Bose–Hubbard model on the triangular lattice at filling 1/3

Each site of the infinite triangular lattice holds any number of bosons, n = b†b. A site has 6 neighbours.
H = −Σ_⟨ij⟩ K_ij + Σ u_i, with K_ij = b_i†b_j + h.c. and u = 3n(n − 1).
Bound e, the lowest energy per site at mean density ⟨n⟩ = 1/3.

Bounds and percentage ranges are rounded outwards (lower ends down, upper ends up). Gaps and other percentages come from the printed numbers.

Anderson's bound writes H as a sum of overlapping cluster Hamiltonians h, each at least its lowest level. A chemical potential handles the density: replacing u by v = u + 6n shifts e by 2. Each h conserves N = Σ n, so small N can be diagonalized (levels at or near the minimum are rounded down, to certified floors). For the tail of large N, h is bounded by a sum of one-site floors, since ±K_ij ≤ n_i + n_j.
A bond has h = −K₁₂ + (1/6)(v₁ + v₂). On |1, 1⟩, |2, 0⟩ (symmetrized) it is [2, −2; −2, 3]. For N = 0…2 the lowest levels are 0, −0.0001, 0.438. For whole n the floor is 0.5n² − 0.5n ≥ 0 on each end, so h ≥ 0 for all N. So e ≥ −2 + 3 × (−0.0001) ≥ −2.001.

For the star of bonds around a site, let h be 0.53u + 2.46n at the centre, plus the mean of 0.47u + 2.29n − 3K over its 6 neighbours. For N = 0…5 the lowest levels are 0, −0.185, −0.2697, −0.2693, −0.191, −0.038, and none is below 0.189 from there to N = 9. For whole n the floor is 1.59n² − 2.13n ≥ 0.35n − 0.89 on the centre and 0.235n² − (53/150)n ≥ 0.35n − 281/600 on each of 6 tips, so h ≥ 0.35N − 3.7, which is at least −0.2 from N = 10 on. The stars add up to H with u replaced by u + 4.75n, so e ≥ −19/12 − 0.2697 ≥ −1.854.

Trial states bound e from above. The best Gutzwiller product of one-site states that was found has probabilities P(0), P(1), … ≈ 0.693, 0.282, 0.024, 0.001, <0.001, … with |⟨b⟩| = 0.57. From its unrounded amplitudes, on-site energy 0.162 and hopping −1.931 give e ≤ −1.769. Products of clusters of 2 sites, holding 1/6 of the bonds, give −1.770. Those of 3 sites, holding 1/3 of the bonds, give −1.772. Those of 4 sites, holding 5/12 of the bonds, give −1.774.

In the table, a cluster's bonds first have equal weights within a class, each with its share of its ends. Then each u, n and bond gets its own weight. The chemical potential is optimized for every entry. Sectors up to the listed N are certified one by one, on symmetric states, which hold the lowest level by Perron–Frobenius. A double star is a bond and every bond that touches it. A star's rim is the bonds among its tips. 'With all neighbours' adds every adjacent site, and all bonds among them. An asterisk means that the tail's floor is reached, so a higher N could do better. Gaps from the reweighted bounds to −1.774 are relative to T = 1.93, the size of the hopping energy in the cluster product.
clusters | sites | N ≤ | states in the largest sector | e ≥ (equal) | e ≥ (reweighted) | gap | seconds
bonds | 2 | 24 | 13 | −2.001 | −2.001 | 12% | 0.05
triangles | 3 | 4 | 4 | −2.001 | −2.001 | 12% | 0.02
two triangles on one bond | 4 | 5 | 20 | −1.906 | −1.906 | 6.8% | 0.08
stars | 7 | 10 | 125 | −1.855 | −1.853 | 4.1% | 0.3
stars with their rims | 7 | 10 | 772 | −1.856 | −1.853 | 4.1% | 0.6
double stars | 10 | 16 | 50982 | −1.836 | −1.833 | 3.1% | 19
bonds with all neighbours | 10 | 13 | 125972 | −1.838 | −1.834* | 3.1% | 34

Once averaged over the lattice's symmetries, a state has the same ⟨n⟩, ⟨u⟩ and ⟨K⟩ throughout each class, and reweighting exploits that. The optimum of the equally weighted double stars has these uncertified averages:
part | averages | its best share of the class's u or K
α: 2 sites of degree 6 | ⟨n⟩ = 0.34, ⟨u⟩ = 0.122 | 0.63
β: 6 sites of degree 1 | ⟨n⟩ = 0.32, ⟨u⟩ = 0.096 | 0.23
γ: 2 sites of degree 2 | ⟨n⟩ = 0.33, ⟨u⟩ = 0.115 | 0.14
1 bond α–α | ⟨K⟩ = 0.66 | 0.20
6 bonds α–β | ⟨K⟩ = 0.64 | 0.51
4 bonds α–γ | ⟨K⟩ = 0.66 | 0.29
After reweighting, ⟨u⟩ = 0.117 on sites and ⟨K⟩ = 0.65 on bonds. Leaving the weights of n, of u or of the bonds unoptimized gives −1.835, −1.834 or −1.835. With all weights free, also making equivalent sites agree on every P(n) up to n = 4 adds nothing visible. At the reweighted optimum (−1.833) the 10-site cluster has N = 3 and 4 with weights 0.67 and 0.33, and P(n) ≈ 0.686, 0.295, 0.019, <0.001, … on a site of degree 6, against 0.692, 0.283, 0.024, 0.001, <0.001, … in the cluster product. Thus −1.833 ≤ e ≤ −1.774, and the Gutzwiller bound is too high by 0.25% to 3.4% of T.

With the hopping scaled by s, using reweighted stars with their rims:
s | e ≥ | Gutzwiller e ≤ | its largest |⟨b⟩|
1/4 | −0.423 | −0.381 | 0.53
1/2 | −0.886 | −0.822 | 0.55
3/4 | −1.366 | −1.290 | 0.56
5/4 | −2.344 | −2.254 | 0.57
3/2 | −2.838 | −2.743 | 0.57
2 | −3.829 | −3.728 | 0.57
As e is concave in s, the true hopping energy at s = 1 is at least (−3.829 + 1.774)/1 = −2.055 and at most (−1.774 + 0.423)/0.75 < −1.801.